LiH³⁺ at a bond length of 0.8, 4dπ state: a lower bound for an excited state, by cutting at its nodes

An electron moves around two fixed nuclei on the z axis: A, of charge 3, at z = −0.4, and B, of charge 1, at z = 0.4. Its distances are a from A and b from B. In atomic units, without the constant Coulomb energy between A and B,
  H = −∇²/2 + V, with V = −3/a − 1/b.
Use the prolate spheroidal coordinates λ = 5(a + b)/4 and μ = 5(a − b)/4, and let p = λ² − μ², so that λ ≥ 1, −1 ≤ μ ≤ 1 and V = 5μ/p − 10λ/p. The eigenfunctions with angular momentum 1 about the axis can be taken to be (x + iy) times a function of λ times a function of μ. E is the energy of the one with one node in λ and one node in μ, named here by its united-atom limit. Numerically, E ≈ −0.503417 (computed). The task is to prove E ≥ −0.5037 without a basis set.

With the factor x + iy taken out, 0.32p(H + 0.5037) acts as the sum of
  L = −(λ² − 1)∂²/∂λ² − 4λ∂/∂λ + 0.161184λ² − 3.2λ and
  M = −(1 − μ²)∂²/∂μ² + 4μ∂/∂μ + 1.6μ − 0.161184μ².
Let F be L's eigenvalue with one node, and G be M's with one node. If −0.5037 is replaced by a higher energy, F + G falls, because p > 0, and it vanishes at E. So the claim is that F + G ≥ 0. Numerically F ≈ −3.95560 and G ≈ 3.96123, so the two lower bounds can afford to lose 0.00563 between them.

To bound an eigenvalue with n nodes, cut the range at any n points. Vanishing there is n conditions, so by the min–max principle the eigenvalue is at least the lowest of the pieces' own lowest eigenvalues, for functions that vanish at the cuts. Nothing is lost if the cuts are at the true nodes. By Barta's inequality, a piece's lowest eigenvalue is at least the infimum of w = Lφ/φ, or Mφ/φ, for any smooth φ that is positive inside it. Take φ to be exp(−S) times a factor that vanishes at the cuts, with separate coefficients in S on each piece. Each round works on one variable, and first tries moving its cuts, if any are free to move. If there are none, or that wins back too little of the loss, it adds a term instead. The terms to try are drawn at random from a short list, with some constants sized from the computed mean of λ on its outermost piece. They are judged by the total over the pieces, since moving the cuts can share out a gain. Optimized values are only computed. The losses come from the printed numbers, as does the final percentage, which is rounded up.

A hydrogen-like 4d orbital with this energy has its radial node at r ≈ 2.99. At that distance from the axis in the midplane, λ = √(1 + 6.25r²), so first cut at λ = 7.5.
On 1 ≤ λ ≤ 7.5, with φ = (7.5 − λ) exp(−αλ),
  w = −α²(λ² − 1) + (4α − 3.2)λ + 0.161184λ² − 2α(λ² − 1)/(7.5 − λ) + 4λ/(7.5 − λ).
The best choice is α ≈ 0.178, for which inf w ≈ −4.84.
On λ ≥ 7.5, with φ = (λ − 7.5) exp(−αλ),
  w = −α²(λ² − 1) + (4α − 3.2)λ + 0.161184λ² + 2α(λ² − 1)/(λ − 7.5) − 4λ/(λ − 7.5).
The best choice is α ≈ 0.327, for which inf w ≈ −4.80.

First cut μ at the node of the united atom's spherical harmonic, μ = 0.
On −1 ≤ μ ≤ 0, with φ = −μ exp(−αμ),
  w = 2α(1 − μ²)/μ + 4 − α²(1 − μ²) + (1.6 − 4α)μ − 0.161184μ².
The best choice is α ≈ 0.000, for which inf w ≈ 2.24.
On 0 ≤ μ ≤ 1, with φ = μ exp(−αμ),
  w = 2α(1 − μ²)/μ + 4 − α²(1 − μ²) + (1.6 − 4α)μ − 0.161184μ².
The best choice is α ≈ 0.117, for which inf w ≈ 4.86.

Round 1. The bounds lose 0.88 on F and 1.7 on G, so work on G. The lowest piece is −1 ≤ μ ≤ 0. A piece's level rises as it shrinks, so adjust the cut numerically, towards equal bounds. Rounded, the new cut is at μ = −0.131, and inf w on the pieces is 3.908 and 3.909.

Round 2. The bounds lose 0.88 on F and 0.053 on G, so work on F. An attempt to move the cut gains little. The piece whose bound is furthest below its own computed level is λ ≥ 7.5, where the best S is about 0.328λ, for which w is 7.09, −3.43, −4.56, 7.16 and 73.57 at λ = 8, 10, 15, 27 and 50. Try another term in S:
  term | inf w on each piece
  1/λ | −4.520, −4.123
  1/(1 + λ) | −4.174, −4.059
  ln(1 + λ) | −4.075, −3.901
  ln(λ) | −4.103, −3.835
Keep ln(λ), which has the highest total, so that S = αλ + β ln(λ).

Round 3. The bounds lose 0.15 on F and 0.053 on G, so work on F. The lowest piece is 1 ≤ λ ≤ 7.5. A piece's level rises as it shrinks, so adjust the cut numerically, towards equal bounds. Rounded, the new cut is at λ = 7.42, and inf w on the pieces is −4.032 and −4.039.

Round 4. The bounds lose 0.083 on F and 0.053 on G, so work on F. An attempt to move the cut gains little. The piece whose bound is furthest below its own computed level is 1 ≤ λ ≤ 7.42, where the best S is about 0.364λ − 0.768 ln(λ), for which w is −3.888, −3.907, −4.030, −3.863 and −1.880 at λ = 1.3, 2.7, 4.2, 5.6 and 6.9. Try another term in S:
  term | inf w on each piece
  λ² | −3.979, −4.039
  λ³ | −3.993, −4.039
  1/(1 + λ) | −3.983, −4.021
On the unbounded piece, λ² or λ³ would send w to −∞, so neither is ever used there, and the last entry in such a row is just the old bound.
Keep 1/(1 + λ), which has the highest total, so that S = αλ + β ln(λ) + γ/(1 + λ).

Round 5. The bounds lose 0.065 on F and 0.053 on G, so work on F. The lowest piece is λ ≥ 7.42. A piece's level rises as it shrinks, so adjust the cut numerically, towards equal bounds. Rounded, the new cut is at λ = 7.43, and inf w on the pieces is −3.993 and −3.997.

Round 6. The bounds lose 0.041 on F and 0.053 on G, so work on G. An attempt to move the cut gains little. The piece whose bound is furthest below its own computed level is −0.131 ≤ μ ≤ 1, where the best S is about 0.2666μ, for which w is 3.999, 3.995, 3.985, 3.955 and 3.926 at μ = −0.1, 0.2, 0.4, 0.7 and 0.9. Try another term in S:
  term | inf w on each piece
  μ⁶ | 3.9387, 3.9441
  μ² | 3.9530, 3.9663
  ln(2 + μ) | 3.9500, 3.9640
  μ⁴ | 3.9449, 3.9525
Keep μ², which has the highest total, so that S = αμ + βμ².

Round 7. The bounds lose 0.041 on F and 0.0082 on G, so work on F. An attempt to move the cut gains little. The piece whose bound is furthest below its own computed level is 1 ≤ λ ≤ 7.43, where the best S is about 0.4278λ − 1.3718 ln(λ) − 2.2/(1 + λ), for which w is −3.812, −3.930, −3.991, −3.930 and −3.841 at λ = 1.3, 2.7, 4.2, 5.6 and 6.9. Try another term in S:
  term | inf w on each piece
  λ³ | −3.987, −3.997
  1/(20 + λ) | −3.958, −3.997
  ln(20 + λ) | −3.966, −3.994
  λ² | −3.982, −3.997
Keep 1/(20 + λ), which has the highest total, so that S = αλ + β ln(λ) + γ/(1 + λ) + δ/(20 + λ).

Round 8. The bounds lose 0.041 on F and 0.0082 on G, so work on F. The lowest piece is λ ≥ 7.43. A piece's level rises as it shrinks, so adjust the cut numerically, towards equal bounds. Rounded, the new cut is at λ = 7.442, and inf w on the pieces is −3.9693 and −3.9685.

Round 9. The bounds lose 0.014 on F and 0.0082 on G, so work on F. An attempt to move the cut gains little. The piece whose bound is furthest below its own computed level is 1 ≤ λ ≤ 7.442, where the best S is about 0.45075λ + 0.3251 ln(λ) + 3.43/(1 + λ) + 130/(20 + λ), for which w is −3.969, −3.949, −3.968, −3.902 and −3.772 at λ = 1.3, 2.7, 4.2, 5.6 and 6.9. Try another term in S:
  term | inf w on each piece
  ln(20 + λ) | −3.9522, −3.9667
  1/λ | −3.9512, −3.9666
  λ² | −3.9525, −3.9685
  λ³ | −3.9528, −3.9685
  ln(1 + λ) | −3.9513, −3.9666
Keep 1/λ, which has the highest total, so that S = αλ + β ln(λ) + γ/(1 + λ) + δ/(20 + λ) + η/λ.

Round 10. The bounds lose 0.011 on F and 0.0082 on G, so work on F. The lowest piece is λ ≥ 7.442. A piece's level rises as it shrinks, so adjust the cut numerically, towards equal bounds. Rounded, the new cut is at λ = 7.44684, and inf w on the pieces is −3.95566 and −3.95565.

Round 11. The bounds lose 0.00006 on F and 0.0082 on G, so work on G. The lowest piece is −1 ≤ μ ≤ −0.131. A piece's level rises as it shrinks, so adjust the cut numerically, towards equal bounds. Rounded, the new cut is at μ = −0.13184, and inf w on the pieces is 3.96092 and 3.96093.

The bounds are now about −3.95566 and 3.96092, whose sum is safely positive. So it is enough to prove F ≥ −3.958 and G ≥ 3.958. On each piece, try subsets of the terms, and keep the fewest that leave room for rounding. Round their coefficients one at a time, optimizing the rest again. With these rounded coefficients, each piece's inequality is one for a polynomial on an interval, and is proved by Bernstein subdivision:
  1 ≤ λ ≤ 7.44684: φ = (7.44684 − λ) exp(−S) with S = 0.4λ − 0.971 ln(λ) − 0.2/λ gives w ≥ −3.958
  λ ≥ 7.44684: φ = (λ − 7.44684) exp(−S) with S = 0.4014λ − 0.983 ln(λ) − 0.23/λ gives w ≥ −3.958
  −1 ≤ μ ≤ −0.13184: φ = (−0.13184 − μ) exp(−S) with S = 0.2667μ − 0.006μ² gives w ≥ 3.958
  −0.13184 ≤ μ ≤ 1: φ = (0.13184 + μ) exp(−S) with S = 0.267μ − 0.007μ² gives w ≥ 3.958
Hence F + G ≥ 0, and E ≥ −0.5037, which is within 0.057% of the computed E.